Raising a lower bound with batches of operators: 8 electrons in 6 orbitals of the acetaldehyde enolate with its C1–C2 bond stretched to 3.45 Å

The acetaldehyde enolate (C₂H₃O⁻, SMILES C=C[O-], with its heavy atoms numbered from the left), with its C1–C2 bond stretched from 1.35 to 3.45 Å. It lies in the xy plane. Bond lengths in Å: C1–H5 1.08. We keep 8 electrons in 6 localized RHF/cc-pVDZ orbitals, and freeze the other 16. Filled in the mean field: 1 = σ(C1–H5), 2 = sp(C2), 3 = p(O), 4 = pz(C1). Empty: 5 = p(C1), 6 = σ*(C1–H5).

Let a_p and b_p remove an up and a down electron from orbital p, and E_pq = a_p†a_q + b_p†b_q. Then H = Σ h_pq E_pq + ½ Σ (pq|rs) (E_pq E_rs − δ_qr E_ps) is defined by these rounded integrals, with h_pq = h_qp and (pq|rs) = (qp|rs) = (rs|pq). Any others are set to zero. That can drop small repulsion integrals, apart from their mean field, which we add to h. With that and the rounding, this H is only a model of the active space. Energies are in millihartree.
h11 = −2717, h22 = −2123, h33 = −2055, h44 = −2178, h55 = −2272, h66 = −1820, h12 = 8, h15 = −4, h16 = −223, h23 = −49, h25 = −101, h26 = −21, h35 = 90, h36 = 11, h56 = −133
(11|11) = 682, (11|22) = 185, (11|33) = 123, (11|44) = 470, (11|55) = 451, (11|66) = 631, (22|22) = 555, (22|33) = 287, (22|44) = 199, (22|55) = 275, (22|66) = 183, (33|33) = 729, (33|44) = 127, (33|55) = 175, (33|66) = 122, (44|44) = 523, (44|55) = 467, (44|66) = 450, (55|55) = 541, (55|66) = 439, (66|66) = 634
(14|14) = 50, (15|15) = 43, (16|16) = 150, (25|25) = 64, (35|35) = 19, (45|45) = 27, (46|46) = 27, (56|56) = 30
(11|12) = −14, (11|15) = −26, (11|16) = 18, (11|23) = −14, (11|25) = 77, (11|26) = 27, (11|35) = −42, (11|36) = −15, (22|15) = 15, (22|16) = 22, (22|25) = −105, (22|26) = −23, (22|56) = 14, (33|23) = 23, (33|25) = −47, (33|26) = −10, (33|35) = 81, (33|36) = 19, (33|56) = 11, (44|16) = 96, (44|23) = −14, (44|25) = 79, (44|26) = 11, (44|35) = −44, (44|56) = −16, (55|15) = 14, (55|16) = 107, (55|23) = −14, (55|25) = 75, (55|35) = −47, (66|12) = −13, (66|15) = −18, (66|23) = −13, (66|25) = 74, (66|26) = 28, (66|35) = −40, (66|36) = −16, (66|56) = −10
(12|15) = 12, (12|16) = 12, (14|46) = 30, (15|16) = 11, (15|56) = 29, (16|25) = 22, (16|35) = −12, (25|26) = 11, (25|35) = −16

E₀ is the lowest energy of this finite-basis H for 8 electrons with total spin 0. ⟨H⟩ is linear in the moments γ_pq = ⟨E_pq⟩ and Γ(pq|rs) = ⟨E_pq E_rs⟩ − δ_qr γ_ps, the spin-free one- and two-electron reduced density matrices (RDMs). As H is real, we can take the state to be real, with γ_pq = γ_qp and Γ(pq|rs) = Γ(rs|pq) = Γ(qp|sr). Minimizing ⟨H⟩ over all values of the moments that meet a chosen set of necessary conditions is a semidefinite program, and gives a lower bound (the variational 2-RDM method, or bootstrap).

Our operators are the excitations E_pq, the triplet excitations M_pq = √6 b_p†a_q, the singlet pairs S_pq = b_q a_p + b_p a_q, the triplet pairs T_pq = √6 a_q a_p, the hole pairs S† and T†, and c_p = √2 a_p and c†. The square roots only clear fractions. Averaging a state over all directions of its spin leaves γ and Γ unchanged, so we always do so, for trial states too. Then γ and Γ determine the averages of our operators' products.

The N-representability conditions that we impose are:
- Sum rules, two for the number of electrons and one for the total spin: Σ γ_pp = 8, Σ_r Γ(pq|rr) = 7γ_pq and Σ_r Γ(pr|rq) = −2γ_pq.
- Box bounds: 0 ≤ γ_pp ≤ 2, 0 ≤ Γ(pp|qq) ≤ 4, and any other γ is within ±1 and Γ within ±2.
- ⟨A†A⟩ ≥ 0 for each single operator A above.
- The square O†O has ⟨O†O⟩ ≥ 0 for every real combination O of the operators in a chosen basis, so that their moment matrix ⟨A†B⟩ is positive semidefinite. It has a block for each type of operator, and the constant 1 counts as type E. Complete blocks give the P (S, T), Q (S†, T†) and G (E, M) conditions.

This H is small enough to diagonalize, so we do that first. To make a trial state, we take the main kets of the exact lowest state, and optimize and round their amplitudes. This trial state, which we don't normalize, gives an upper bound. In its kets, pq creates the singlet pair a_p†b_q† + a_q†b_p†, and pp creates a_p†b_p†.
ψ = 100|11 22 33 45⟩ + 24|11 22 33 46⟩ − 8|22 33 45 66⟩ + 4|14 22 33 55⟩ − 3|11 24 33 55⟩ − 2|14 22 33 66⟩ − 2|16 22 33 45⟩ + 2|16 24 33 55⟩ + |11 26 33 45⟩
Its energy is U ≈ −10225.223. The orbitals hold 1.98, 2.00, 2.00, 1.00, 0.95 and 0.07 electrons. By the gap we mean U minus the lower bound, and by a gain or loss a rise or fall of the lower bound. We also solve with complete blocks beforehand, and use that bound and E₀ to judge our progress and decide when to stop.

We start from 15 operators, and add 17 by a quick search that, after each solve, takes the candidate with the highest estimated gain per operator. That gives this basis:
Complete blocks: T†
Block M: M31, M32, M33, M35, M36
Block S†: all but S13†, S14†, S24†, S33†, S34†, S35†, S36†, S45† and S46†
The bound is then −10878.

For a large molecule, one solve for each operator is too slow, so here we add batches of up to 6. A candidate is an operator or small group that would give its block a negative eigenvalue at the minimizer, and its square is that of the lowest eigenvector. In each round we shortlist up to 80 candidates, by cheap estimates that use ψ. Choices are made before rounding, and ties or very near ties are broken arbitrarily. Gains, losses and computed bounds follow from the rounded gaps, so a very small gain or loss shows as zero. Moments, matrix entries, weights and other diagnostics are each rounded from unrounded values, so they can disagree in the last digits, or show as zero when small. Numbers are computed in floating point unless they are called proved. Proved bounds are rounded outwards, and the windows between them come from the printed numbers. By the minimizer we mean the optimal moments, taken near their analytic centre if they aren't unique.

If a square averages to −v at the minimizer, forcing it up to zero should raise the bound by about kv²/2, where k is its stiffness. A new operator often gains more than that, since it allows other squares too. One extra solve gives the stiffness of every square: 1/k = gᵀ(∇²Φ)⁻¹g, where g is the gradient of that average with respect to the independent moments, and Φ = −μ Σ log det is the interior-point solver's barrier, summed over the blocks and scalar inequalities, at the central path's point with μ = gap/200.

Candidates can overlap, if they push the minimizer the same way. With C_ij = g_iᵀ(∇²Φ)⁻¹g_j, the overlap of two is C_ij/√(C_ii C_jj), and a batch's joint estimate is the maximum of w·v − wᵀCw/2 over weights w ≥ 0. We fill batches in several ways: by violation per operator, by estimate per operator, by whatever adds most to the joint estimate per operator, and by estimate within each of the two most promising blocks, if that gives a full batch that is new. To offset the factors √6, we divide the violations in blocks M, T and T† by 3 before comparing them. We then solve again for each batch and keep the best. The gains of single candidates and pairs are shown only for comparison, and the pairs are mostly those with the lowest and highest overlaps.

Round 1. The gap is 653.
The off-diagonal moments that lower the minimizer's energy most, relative to ψ, are γ16 = 0.46 (−0.03 in ψ; coefficient −446 in ⟨H⟩, counting every term with this moment), Γ(35|55) = 2 (0.00 in ψ; coefficient −94 in ⟨H⟩) and Γ(35|44) = 2 (0.00 in ψ; coefficient −88 in ⟨H⟩).
The candidates in any of the batches:
add | lowest eigenvector of the enlarged matrix | eigenvalue −v | eigenvector's square in ψ | k | kv²/2 | gain
E16, E35, E53 | 0.6 E16 − 0.6 E35 − 0.6 E53 | −3.5 | 0.34 | 90 | 551 | 119
M12 | 0.7 M33 − 0.7 M12 + 0.3 M32 − 0.1 M35 + … | −1.4 | 0.02 | 44 | 43 | 21
M44 | 0.7 M44 − 0.6 M36 + 0.4 M35 + 0.1 M33 + … | −7.0 | 1.4 | 1.9 | 47 | 62
M55 | 0.7 M55 + 0.5 M35 − 0.4 M36 + 0.4 M32 + … | −9.4 | 1.4 | 5.0 | 221 | 118
M61 | 0.6 M61 + 0.6 M31 + 0.5 M35 + 0.09 M33 + … | −6.3 | 2.1 | 9.3 | 185 | 90
M66 | 0.7 M66 − 0.4 M35 + 0.4 M36 − 0.4 M32 + … | −10 | 0.1 | 1.6 | 80 | 81
S13, S56 | 0.8 S56 − 0.7 S13 | −3.1 | 0.87 | 26 | 125 | 38
S25, S35 | 0.7 S35 − 0.7 S25 | −2.5 | 0.95 | 41 | 128 | 37
S36, S66 | 0.7 S36 − 0.7 S66 | −4.0 | 0.05 | 31 | 248 | 64
S13† | 0.7 S13† − 0.5 S16† − 0.4 S56† + 0.3 S15† + … | −5.8 | 0.24 | 4.4 | 74 | 115
S33† | 0.7 S33† + 0.6 S55† − 0.2 S23† + 0.1 S66† + … | −4.0 | 0.12 | 5.8 | 46 | 74
S35† | 0.7 S35† − 0.4 S25† + 0.4 S56† − 0.4 S55† + … | −6.0 | 0.40 | 6.1 | 110 | 175
S36† | 0.7 S36† + 0.4 S56† + 0.4 S26† − 0.3 S15† + … | −7.7 | 0.65 | 3.9 | 116 | 139
Some pairs of them:
one | other | overlap | gain from both
E16, E35, E53 | M61 | 0.30 | 172
M44 | M55 | −0.23 | 194
M55 | S35† | 0.64 | 185
M66 | S36† | 0.95 | 153
The batches:
filled by | candidates | sum of estimates | joint estimate | gain
most violated | S36†; S35†; S13†; S33†; M66; M55 | 647 | 430 | 404
highest estimates | M55; M61; E16, E35, E53; S36† | 1073 | 862 | 315
best joint estimate | M55; E16, E35, E53; M44; M12 | 862 | 932 | 341
block S only | S36, S66; S25, S35; S13, S56 | 501 | 503 | 230
We keep M55, M66, S13†, S33†, S35† and S36†.

The dual solution is a certificate: it writes ⟨H⟩ as the bound plus nonnegative terms, such as weighted squares. A term's slack is its value in ψ, so the slacks add up to the gap and show where the bound, or ψ, falls short. In a tight certificate, an operator's square can therefore have a large weight only if the operator nearly annihilates ψ. A certificate's split into squares isn't unique, so squares that we quote in different places can come from different splits.

Round 2. The gap is 248.5.
Slack in each block or other part of the certificate, leaving out any that rounds to zero: box bounds 1, single operators 41, M 48, S† 93, T† 66.
Off the diagonal, the energy is lowered most by γ16 = 0.46 (−0.03 in ψ; coefficient −446 in ⟨H⟩), Γ(11|25) = −0.63 (0.05 in ψ; coefficient 154 in ⟨H⟩) and Γ(14|46) = −1.67 (0.01 in ψ; coefficient 60 in ⟨H⟩).
The candidates in any of the batches:
add | eigenvector | −v | in ψ | k | kv²/2 | gain
E16, E66 | 0.7 E66 − 0.7 E16 | −0.77 | 0.043 | 680 | 202 | 126.6
M15 | 0.7 M15 + 0.6 M66 + 0.3 M55 + … | −1.2 | 0.39 | 30 | 22 | 30.8
M16 | 0.7 M16 + 0.7 M66 + 0.2 M55 + … | −2.8 | 0.20 | 40 | 157 | 128.6
M25 | 0.7 M25 − 0.6 M55 − 0.3 M66 + … | −1.9 | 1.3 | 10 | 18 | 7.5
M26 | 0.8 M26 − 0.6 M66 + 0.3 M55 + … | −0.84 | 0.27 | 23 | 8.1 | 7.4
M56 | 0.7 M56 − 0.5 M55 + 0.5 M66 + … | −5.3 | 0.38 | 17 | 239 | 40.4
M65 | 0.7 M65 − 0.5 M55 + 0.5 M66 + … | −4.9 | 2.6 | 8.0 | 96 | 37.9
S16, S66 | 0.7 S66 − 0.7 S16 | −1.8 | 0.03 | 140 | 227 | 137.8
S55, S66 | 0.7 S66 + 0.7 S55 | −3.5 | 0.02 | 33 | 202 | 50.4
S14†, S46† | 0.7 S14† + 0.7 S46† | −2.4 | 0.54 | 27 | 78 | 97.8
Some pairs of them:
one | other | overlap | gain from both
E16, E66 | S16, S66 | 0.92 | 137.8
M15 | S14†, S46† | −0.32 | 99.6
M16 | M56 | 0.03 | 159.9
M56 | M65 | 0.88 | 85.9
The batches:
filled by | candidates | sum of estimates | joint estimate | gain
most violated | M56; S55, S66; M65; S14†, S46† | 615 | 349 | 164.8
highest estimates | M56; M16; S16, S66; E16, E66 | 825 | 489 | 168.7
best joint estimate | M56; M16; S16, S66; M26; M65 | 727.1 | 534 | 207.6
block M only | M56; M16; M65; M15; M25; M26 | 540.1 | 405 | 205.1
We keep M16, M26, M56, M65, S16 and S66. To see why M66 and M65 go together, note that M66|11 22 33 46⟩ = M65|11 22 33 45⟩. These kets have amplitudes 24 and 100 in ψ, so they cancel in M66 − 0.24 M65. Its square averages to 0.0046 in ψ, against 0.17 for M66 alone. The new certificate has M65 in the square of M31 + 0.78 M56 + 0.71 M66 − 0.35 M65 + …, with weight 10, and its cross terms with M65 supply 16 of the coefficient 30 of Γ(56|56) in ⟨H⟩.

Round 3. The gap is 40.9.
Off the diagonal, the energy is lowered most by Γ(22|25) = 0.21 (0.03 in ψ; coefficient −210 in ⟨H⟩), Γ(14|41) = −1.71 (−0.99 in ψ; coefficient 50 in ⟨H⟩), γ25 = 0.19 (0.03 in ψ; coefficient −202 in ⟨H⟩) and Γ(25|33) = 0.39 (0.05 in ψ; coefficient −94 in ⟨H⟩).
The candidates in any of the batches:
add | eigenvector | −v | in ψ | k | kv²/2 | gain
E16, E52, E61 | E16 + 0.2 E52 + 0.2 E61 | −0.10 | 0.041 | 1300 | 6.5 | 7.8
M15 | 0.7 M15 − 0.6 M55 − 0.4 M56 − 0.2 M65 + … | −0.60 | 1.2 | 10 | 1.8 | 4.4
S11 | S66 + 0.2 S11 − 0.1 S16 | −0.083 | 0.035 | 810 | 2.8 | 4.6
S15, S44, S55 | 0.7 S66 + 0.5 S55 + 0.3 S15 + 0.3 S44 + … | −0.30 | 0.14 | 71 | 3.2 | 8.2
S25 | 0.8 S16 − 0.6 S66 − 0.2 S25 | −0.010 | 0.062 | 2000 | 0.1 | 0.4
S26 | 0.6 S66 − 0.6 S16 + 0.6 S26 | −0.018 | 0.039 | 910 | 0.1 | 0.5
S44 | S66 + 0.2 S44 − 0.1 S16 | −0.20 | 0.021 | 46 | 0.9 | 3.2
S55 | 0.9 S16 + 0.4 S55 − 0.1 S66 | −0.11 | 0.034 | 160 | 1.0 | 2.0
S14†, S45† | 0.7 S14† − 0.7 S45† | −0.37 | 0.85 | 18 | 1.2 | 2.1
Some pairs of them:
one | other | overlap | gain from both
M15 | S14†, S45† | 0.92 | 5.6
S25 | S26 | 0.55 | 0.6
S26 | S44 | 0.03 | 3.6
S44 | S55 | −0.34 | 5.8
The batches:
filled by | candidates | sum of estimates | joint estimate | gain
most violated | M15; S44; S14†, S45†; S55; S11 | 7.7 | 6.3 | 14.1
highest estimates | S11; E16, E52, E61; M15; S55 | 12.1 | 8.8 | 16.3
best joint estimate | S11; M15; E16, E52, E61; S44 | 12.0 | 10 | 22.7
block S only | S11; S15, S44, S55; S26; S25 | 6.2 | 5.3 | 12.4
We keep E16, E52, E61, M15, S11 and S44. Note that E16|22 33 45 66⟩ = E61|11 22 33 45⟩. These kets have amplitudes −8 and 100 in ψ, so they cancel in E16 + 0.08 E61. Its square averages to 0.0038 in ψ, against 0.015 for E16 alone. The new certificate has E61 in the square of E16 + 0.11 E61 + 0.1 E52, with weight 224, and its cross terms with E61 supply 50 of the coefficient 150 of Γ(16|16) in ⟨H⟩.

Round 4. The gap is 18.23.
Terms with most slack, taking at most one from each block: the square of M15 + 0.83 M66 − 0.64 M26 − 0.49 M55 + … with weight 10 has 5.4; the square of T24† − 0.93 T14† + 0.5 T45† + 0.29 T34† + … with weight 25 has 2.1; the square of E16 + 0.11 E61 + 0.1 E52 with weight 224 has 2.1.
The candidates in any of the batches:
add | eigenvector | −v | in ψ | k | kv²/2 | gain
E23 | 0.9 E16 + 0.5 E23 + 0.1 E61 + 0.09 E52 | −0.018 | 0.0081 | 5000 | 0.81 | 1.76
E25 | 0.7 E16 + 0.6 E25 + 0.1 E52 + 0.1 E61 | −0.041 | 0.022 | 1500 | 1.3 | 2.09
E25, E53 | 0.8 E16 + 0.5 E25 − 0.1 E53 + 0.1 E52 + … | −0.077 | 0.041 | 1100 | 3.3 | 4.61
E26 | 0.8 E16 + 0.6 E26 + 0.1 E61 + 0.09 E52 | −0.013 | 0.0083 | 5300 | 0.45 | 0.81
E35 | 0.7 E35 − 0.7 E16 − 0.2 E61 − 0.1 E52 | −0.042 | 0.033 | 2400 | 2.1 | 2.96
E53 | E16 − 0.2 E53 + 0.1 E61 + 0.1 E52 | −0.039 | 0.032 | 2100 | 1.6 | 2.96
E55 | E16 + 0.2 E55 + 0.1 E61 + 0.07 E52 | −0.030 | 0.041 | 1200 | 0.54 | 1.46
E66 | E16 − 0.1 E66 + 0.1 E61 + 0.1 E52 | −0.0010 | 0.0088 | 160000 | 0.08 | 0.20
M11 | 0.7 M11 + 0.5 M66 − 0.2 M26 + 0.2 M56 + … | −0.021 | 0.025 | 1800 | 0.40 | 0.89
M21 | 0.6 M56 − 0.5 M21 + 0.3 M66 − 0.3 M26 + … | −0.015 | 0.017 | 1400 | 0.16 | 0.39
M25 | 0.7 M56 + 0.7 M25 − 0.2 M32 + 0.1 M35 + … | −0.10 | 0.018 | 23 | 0.12 | 0.55
M44 | 0.5 M44 + 0.4 M55 + 0.4 M35 + 0.3 M26 + … | −0.020 | 0.027 | 710 | 0.14 | 0.43
M61 | 0.6 M16 + 0.5 M26 − 0.3 M66 − 0.1 M61 + … | −0.032 | 0.041 | 560 | 0.29 | 0.61
M62 | 0.7 M66 + 0.6 M15 − 0.3 M65 − 0.04 M62 + … | −0.0072 | 0.075 | 4900 | 0.13 | 0.26
M63 | 0.9 M15 − 0.2 M55 − 0.2 M65 + 0.05 M63 + … | −0.017 | 0.21 | 1800 | 0.26 | 0.36
S55 | 0.8 S66 + 0.6 S55 + 0.2 S44 + 0.2 S16 + … | −0.084 | 0.012 | 180 | 0.64 | 0.82
Some pairs of them:
one | other | overlap | gain from both
E25, E53 | E35 | 0.77 | 4.70
E66 | S55 | −0.37 | 1.23
M11 | M62 | 0.07 | 1.16
M25 | M44 | 0.57 | 1.29
The batches:
filled by | candidates | sum of estimates | joint estimate | gain
most violated | S55; E35; E25; E53; M25; E55 | 6.30 | 5.2 | 8.01
highest estimates | E35; E25, E53; E23; S55; E55 | 7.39 | 5.9 | 7.40
best joint estimate | E35; E55; E25, E53; E66; S55 | 6.66 | 7.1 | 7.61
block E only | E35; E25, E53; E23; E55; E26 | 7.20 | 5.3 | 7.39
block M only | M11; M61; M63; M21; M44; M62 | 1.38 | 1.1 | 2.94
We keep E25, E35, E53, E55, M25 and S55. The new certificate has E53 in the square of E16 + 0.14 E25 + 0.11 E61 − 0.04 E53 + …, with weight 250, and its cross terms with E53 supply −20 of the coefficient −24 of Γ(16|35) in ⟨H⟩.

Round 5. The gap is 10.22.
Slack by part: single operators 1.0, E 1.6, M 4.0, S 1.2, S† 1.4, T† 1.0.
The candidates in any of the batches:
add | eigenvector | −v | in ψ | k | kv²/2 | gain
1 | 0.7 E25 + 0.6 E16 − 0.3 E35 − 0.2 + … | −0.014 | 0.018 | 3300 | 0.32 | 0.46
E11 | 0.7 E25 + 0.6 E16 − 0.3 E35 − 0.09 E11 + … | −0.015 | 0.019 | 3200 | 0.36 | 0.52
E22 | 0.7 E25 + 0.6 E16 − 0.2 E35 − 0.09 E22 + … | −0.015 | 0.018 | 3100 | 0.35 | 0.55
E33 | 0.7 E25 + 0.6 E16 − 0.3 E35 − 0.09 E33 + … | −0.014 | 0.019 | 3200 | 0.31 | 0.48
E44 | 0.7 E25 + 0.6 E16 − 0.3 E35 − 0.08 E44 + … | −0.011 | 0.018 | 3100 | 0.19 | 0.31
E66 | E16 − 0.1 E66 + 0.1 E61 − 0.1 E35 + … | −0.0012 | 0.0058 | 170000 | 0.12 | 0.25
M11 | 0.7 M11 + 0.5 M56 + 0.3 M66 − 0.2 M26 + … | −0.024 | 0.033 | 1600 | 0.46 | 0.81
M22 | 0.6 M22 + 0.6 M25 + 0.4 M66 − 0.3 M15 + … | −0.0081 | 0.036 | 3000 | 0.10 | 0.24
M44 | 0.6 M55 + 0.6 M44 − 0.4 M25 − 0.3 M66 + … | −0.022 | 0.012 | 1300 | 0.31 | 0.68
M51 | 0.6 M15 − 0.6 M56 + 0.4 M26 − 0.05 M51 + … | −0.0084 | 0.020 | 2700 | 0.10 | 0.17
M52 | 0.7 M25 − 0.4 M15 − 0.3 M56 − 0.08 M52 + … | −0.014 | 0.10 | 1000 | 0.10 | 0.22
M61 | 0.7 M16 + 0.4 M26 − 0.3 M15 − 0.09 M61 + … | −0.023 | 0.059 | 910 | 0.24 | 0.33
S56 | 0.7 S56 − 0.5 S55 − 0.4 S16 − 0.2 S66 + … | −0.032 | 0.0084 | 140 | 0.07 | 0.11
S14†, S45†, S46† | S14† − 0.2 S45† + 0.2 S46† | −0.030 | 0.051 | 2200 | 1.0 | 1.57
Some pairs of them:
one | other | overlap | gain from both
1 | E33 | 1.00 | 0.68
E22 | E33 | 0.99 | 0.83
E33 | M52 | 0.23 | 0.64
E66 | M11 | −0.37 | 1.18
The batches:
filled by | candidates | sum of estimates | joint estimate | gain
most violated | S56; E22; E11; E33; 1; E44 | 1.60 | 0.43 | 1.93
highest estimates | M11; E22; E11; S14†, S45†, S46† | 2.17 | 1.8 | 2.89
best joint estimate | M11; E66; S14†, S45†, S46†; S56 | 1.65 | 2.5 | 2.71
block M only | M11; M44; M61; M52; M22; M51 | 1.31 | 0.89 | 2.07
We keep E11, E22, M11, S14†, S45† and S46†.

Round 6. The gap is 7.33.
Terms with most slack: the square of E16 + 0.67 E25 + 0.12 E61 + 0.1 E55 + … with weight 146 has 1.4; the square of S14† − 0.1 S45† + 0.07 S46† with weight 74 has 1.2; the square of M11 + 0.8 M56 + 0.72 M36 + 0.55 M66 + … with weight 19 has 0.9.
The candidates in any of the batches:
add | eigenvector | −v | in ψ | k | kv²/2 | gain
1 | 0.8 E16 + 0.3 E25 − 0.2 E22 + 0.4 + … | −0.0010 | 0.0042 | 160000 | 0.08 | 0.18
E15 | 0.9 E15 − 0.4 E16 + 0.1 E55 − 0.1 E11 + … | −0.012 | 0.0049 | 4300 | 0.31 | 0.44
E26 | 0.9 E26 + 0.4 E16 − 0.1 E55 + 0.07 E11 + … | −0.010 | 0.0091 | 3700 | 0.19 | 0.26
E44 | 0.9 E16 + 0.2 E55 − 0.2 E35 + 0.2 E44 + … | −0.0036 | 0.0029 | 31000 | 0.20 | 0.55
E62 | 0.9 E16 + 0.3 E25 + 0.1 E61 + 0.03 E62 + … | −0.0018 | 0.0058 | 46000 | 0.07 | 0.17
E65 | 0.8 E25 − 0.5 E16 + 0.2 E35 + 0.05 E65 + … | −0.0012 | 0.0025 | 46000 | 0.03 | 0.09
E66 | 0.7 E25 − 0.7 E16 + 0.1 E35 + 0.1 E66 + … | −0.0010 | 0.0019 | 63000 | 0.03 | 0.10
M22 | 0.6 M22 + 0.6 M25 + 0.3 M66 + 0.3 M33 + … | −0.0053 | 0.012 | 6600 | 0.09 | 0.22
M44 | 0.6 M55 − 0.5 M25 + 0.5 M44 − 0.2 M56 + … | −0.0057 | 0.013 | 4900 | 0.08 | 0.22
M51 | 0.6 M56 − 0.6 M15 + 0.4 M11 + 0.05 M51 + … | −0.0093 | 0.025 | 2800 | 0.12 | 0.23
M52 | 0.8 M25 − 0.3 M11 + 0.2 M36 − 0.06 M52 + … | −0.0076 | 0.030 | 3000 | 0.09 | 0.20
M61 | 0.6 M16 + 0.6 M26 − 0.3 M25 − 0.08 M61 + … | −0.017 | 0.020 | 700 | 0.10 | 0.21
M62 | 0.8 M66 + 0.3 M16 + 0.3 M15 − 0.03 M62 + … | −0.0063 | 0.0093 | 5800 | 0.12 | 0.21
S12 | 0.9 S66 − 0.4 S16 + 0.08 S11 + 0.06 S12 + … | −0.0076 | 0.012 | 3000 | 0.09 | 0.21
S15 | 0.9 S16 + 0.3 S55 − 0.2 S66 − 0.2 S15 + … | −0.0089 | 0.0025 | 4700 | 0.19 | 0.25
S56 | 0.7 S56 − 0.5 S55 − 0.3 S44 − 0.2 S16 + … | −0.052 | 0.0051 | 85 | 0.11 | 0.25
S24† | 0.8 S24† + 0.5 S14† + 0.1 S46† | −0.018 | 0.016 | 870 | 0.14 | 0.32
Some pairs of them:
one | other | overlap | gain from both
1 | E66 | −0.34 | 0.71
E44 | M62 | 0.01 | 0.72
E62 | S12 | 0.91 | 0.24
E65 | E66 | 0.90 | 0.12
The batches:
filled by | candidates | sum of estimates | joint estimate | gain
most violated | S56; S24†; E15; E26; S15; S12 | 1.03 | 0.64 | 1.33
highest estimates | E15; E44; S15; E26; S24†; M51 | 1.15 | 0.75 | 1.65
best joint estimate | E15; E44; S24†; S56; M52; E66 | 0.88 | 0.91 | 1.75
block E only | E15; E44; E26; 1; E62; E65 | 0.88 | 0.67 | 1.81
block M only | M51; M62; M61; M22; M52; M44 | 0.60 | 0.39 | 1.01
We keep the constant, E15, E26, E44, E62 and E65.

Round 7. The gap is 5.52.
The candidates in any of the batches:
add | eigenvector | −v | in ψ | k | kv²/2 | gain
E41, E45, E46, E54 | E46 − 0.3 E45 + 0.09 E41 − 0.09 E54 | −0.019 | 0.031 | 1100 | 0.20 | 0.23
E51 | 0.7 E15 − 0.6 E26 + 0.4 E16 + 0.04 E51 + … | −0.0022 | 0.0079 | 22000 | 0.05 | 0.24
E56 | 0.7 E15 + 0.5 E56 − 0.4 E26 − 0.3 E16 + … | −0.0063 | 0.0085 | 5500 | 0.11 | 0.29
M22 | 0.6 M22 + 0.5 M66 + 0.4 M25 − 0.2 M56 + … | −0.0045 | 0.0061 | 3900 | 0.04 | 0.14
M44 | 0.5 M44 + 0.5 M55 − 0.4 M66 − 0.4 M25 + … | −0.0050 | 0.0081 | 3600 | 0.05 | 0.14
M45, M46, M54 | 0.8 M46 − 0.6 M45 + 0.3 M54 | −0.055 | 0.024 | 32 | 0.05 | 0.07
M51 | 0.7 M56 − 0.4 M26 − 0.3 M15 + 0.04 M51 + … | −0.0069 | 0.030 | 5300 | 0.13 | 0.14
M52 | 0.6 M25 − 0.4 M11 − 0.4 M56 − 0.04 M52 + … | −0.0016 | 0.013 | 7600 | 0.01 | 0.04
M61 | 0.6 M16 − 0.4 M66 − 0.4 M15 − 0.06 M61 + … | −0.0033 | 0.0066 | 3100 | 0.02 | 0.03
M62 | 0.8 M66 + 0.4 M11 + 0.2 M15 − 0.015 M62 + … | −0.0011 | 0.0064 | 20000 | 0.01 | 0.04
S35 | S66 − 0.2 S16 + 0.09 S11 − 0.04 S35 + … | −0.00079 | 0.0039 | 25000 | 0.01 | 0.03
S56 | 0.8 S56 − 0.5 S55 − 0.2 S44 − 0.2 S66 + … | −0.042 | 0.0048 | 89 | 0.08 | 0.19
S24† | 0.9 S24† + 0.3 S14† + 0.08 S46† + … | −0.0077 | 0.0089 | 2400 | 0.07 | 0.22
Some pairs of them:
one | other | overlap | gain from both
E41, E45, E46, E54 | E56 | −0.27 | 0.60
M22 | M44 | 0.75 | 0.14
M45, M46, M54 | M52 | 0.07 | 0.10
M45, M46, M54 | S56 | 0.98 | 0.19
The batches:
filled by | candidates | sum of estimates | joint estimate | gain
most violated | S56; S24†; E56; M45, M46, M54 | 0.31 | 0.27 | 0.75
highest estimates | M51; E56; S56; S24†; E51; M44 | 0.49 | 0.40 | 1.15
best joint estimate | M51; S56; E56; S24†; E51; S35 | 0.45 | 0.43 | 1.16
block E only | E56; E51; E41, E45, E46, E54 | 0.36 | 0.44 | 0.77
block M only | M51; M44; M22; M61; M62; M52 | 0.26 | 0.18 | 0.48
We keep E51, E56, M51, S35, S56 and S24†.

Round 8. The gap is 4.36.
Terms with most slack: the square of E16 + 0.3 E15 + 0.3 E55 − 1.01 + … with weight 214 has 0.9; the square of S14† + 0.15 S24† − 0.09 S45† + 0.05 S46† with weight 61 has 0.8.
The candidates in any of the batches:
add | eigenvector | −v | in ψ | k | kv²/2 | gain
E12 | 0.7 E25 + 0.4 E15 − 0.3 E35 − 0.2 E12 + … | −0.00082 | 0.0064 | 25000 | 0.01 | 0.03
E21 | 0.7 E21 + 0.6 E56 + 0.3 E15 − 0.2 E25 + … | −0.0027 | 0.0040 | 7900 | 0.03 | 0.08
E31 | 0.7 E31 − 0.5 E56 − 0.4 E15 + 0.3 E26 + … | −0.0019 | 0.0042 | 15000 | 0.03 | 0.08
E32 | 0.6 E32 − 0.5 E16 + 0.5 E25 − 0.2 E44 + … | −0.00067 | 0.00066 | 27000 | 0.01 | 0.03
E33 | 0.4 E25 − 0.4 E16 − 0.2 E33 + 0.8 + … | −0.00014 | 0.00079 | 330000 | <0.01 | 0.09
E36 | 0.6 E36 + 0.5 E16 + 0.4 E26 + 0.4 E25 + … | −0.00047 | 0.0020 | 21000 | <0.01 | 0.00
E41, E45, E46, E54 | E46 − 0.3 E45 + 0.08 E41 − 0.05 E54 | −0.0075 | 0.020 | 2400 | 0.07 | 0.06
E66 | 0.5 E66 + 0.4 E11 − 0.4 E16 − 0.3 E55 + … | −0.0011 | 0.0011 | 42000 | 0.03 | 0.09
M12 | 0.6 M56 − 0.6 M31 − 0.4 M66 + 0.1 M12 + … | −0.00043 | 0.018 | 20000 | <0.01 | 0.01
M21 | 0.7 M56 + 0.5 M21 − 0.4 M66 − 0.2 M55 + … | −0.0029 | 0.017 | 5700 | 0.02 | 0.04
M22 | 0.6 M22 − 0.4 M66 + 0.4 M25 − 0.4 M11 + … | −0.0017 | 0.0040 | 3700 | 0.01 | 0.02
M44 | 0.6 M66 + 0.6 M11 − 0.3 M25 + 0.3 M44 + … | −0.00066 | 0.0020 | 21000 | <0.01 | 0.02
M52 | 0.5 M36 + 0.5 M25 − 0.4 M66 − 0.021 M52 + … | −0.00058 | 0.0042 | 16000 | <0.01 | 0.01
M61 | 0.7 M16 + 0.5 M35 − 0.2 M15 − 0.07 M61 + … | −0.0039 | 0.0072 | 1900 | 0.01 | 0.03
M62 | 0.5 M66 + 0.5 M56 + 0.4 M11 − 0.009 M62 + … | −0.00041 | 0.012 | 25000 | <0.01 | 0.01
S15 | 0.6 S66 + 0.5 S16 − 0.5 S56 − 0.2 S15 + … | −0.0014 | 0.0010 | 9100 | 0.01 | 0.02
Some pairs of them:
one | other | overlap | gain from both
E12 | E33 | 0.68 | 0.15
E32 | M61 | 0.05 | 0.06
E36 | M61 | −0.34 | 0.06
M22 | M44 | 0.93 | 0.02
The batches:
filled by | candidates | sum of estimates | joint estimate | gain
most violated | E21; E31; E41, E45, E46, E54 | 0.13 | 0.10 | 0.17
highest estimates | E21; E31; E66; M21; M61; S15 | 0.13 | 0.10 | 0.41
best joint estimate | E21; M21; E66; M61; E36; M12 | 0.09 | 0.12 | 0.38
block E only | E21; E31; E66; E12; E32; E33 | 0.11 | 0.06 | 0.29
block M only | M21; M61; M22; M44; M52; M62 | 0.04 | 0.04 | 0.14
We keep E21, E31, E66, M21, M61 and S15.

With 48 operators added, the bound is −10229.17 and the gap is 3.95. We stop here, because little is left to gain in this way.

To judge what completing one block would gain, we can add up kv²/2 over the negative eigenvectors that it would have at the last minimizer:
block | lowest eigenvalue | Σ kv²/2 | gain
E | −0.0060 | 0.11 | 0.20
M | −0.015 | 0.06 | 0.16
S | −0.0047 | 0.03 | 0.09
S† | −0.00032 | <0.01 | 0.01
T | 0.0010 | 0 | 0.00
Completing every block, which gives all of P, Q and G, would leave a gap of 3.59. Adding the T1 and T2 conditions as well, ⟨O†O + OO†⟩ ≥ 0 for every cubic O, would leave 0.563.

The sum-of-squares certificate for the conditions that we chose, rounded to rational numbers and verified in exact arithmetic, proves E₀ ≥ −10229.18. These are some of its main squares:
weight | operator | slack
410 | E16 − 0.24 E66 + 0.2 E55 − 0.16 E11 + … | 0.54
105 | S11† + 0.11 S44† + 0.1 S66† + 0.1 S16† + … | 0.09
96 | E66 + 0.95 E11 − 0.44 E15 − 2.44 + … | 0.20
67 | M66 + 0.86 M11 − 0.23 M65 − 0.1 M16 + … | 0.37
22 | T45† + 0.23 T46† − 0.22 T14† | 0.02
19 | M56 − 0.78 M31 − 0.39 M16 − 0.32 M55 + … | 0.74
Since E16 puts an electron into the nearly full σ(C1–H5), it nearly annihilates ψ, and its square averages to only 0.015 there.
Note that S11†|22 33 45 66⟩ = S66†|11 22 33 45⟩. These kets have amplitudes −8 and 100 in ψ, so they cancel in S11† + 0.08 S66†. Its square averages to 0.00006 in ψ, against 0.024 for S11† alone.
Note that T45†|11 22 33 46⟩ = −T46†|11 22 33 45⟩. These kets have amplitudes 24 and 100 in ψ, so they cancel in T45† + 0.24 T46†. Its square averages to 0.0022 in ψ, against 0.16 for T45† alone.

With the trial state, we have proved −10229.18 ≤ E₀ ≤ −10225.22, a window of 3.96. Our earlier diagonalization gave E₀ ≈ −10225.76, so the lower bound is off by 3.42 and the upper by 0.54.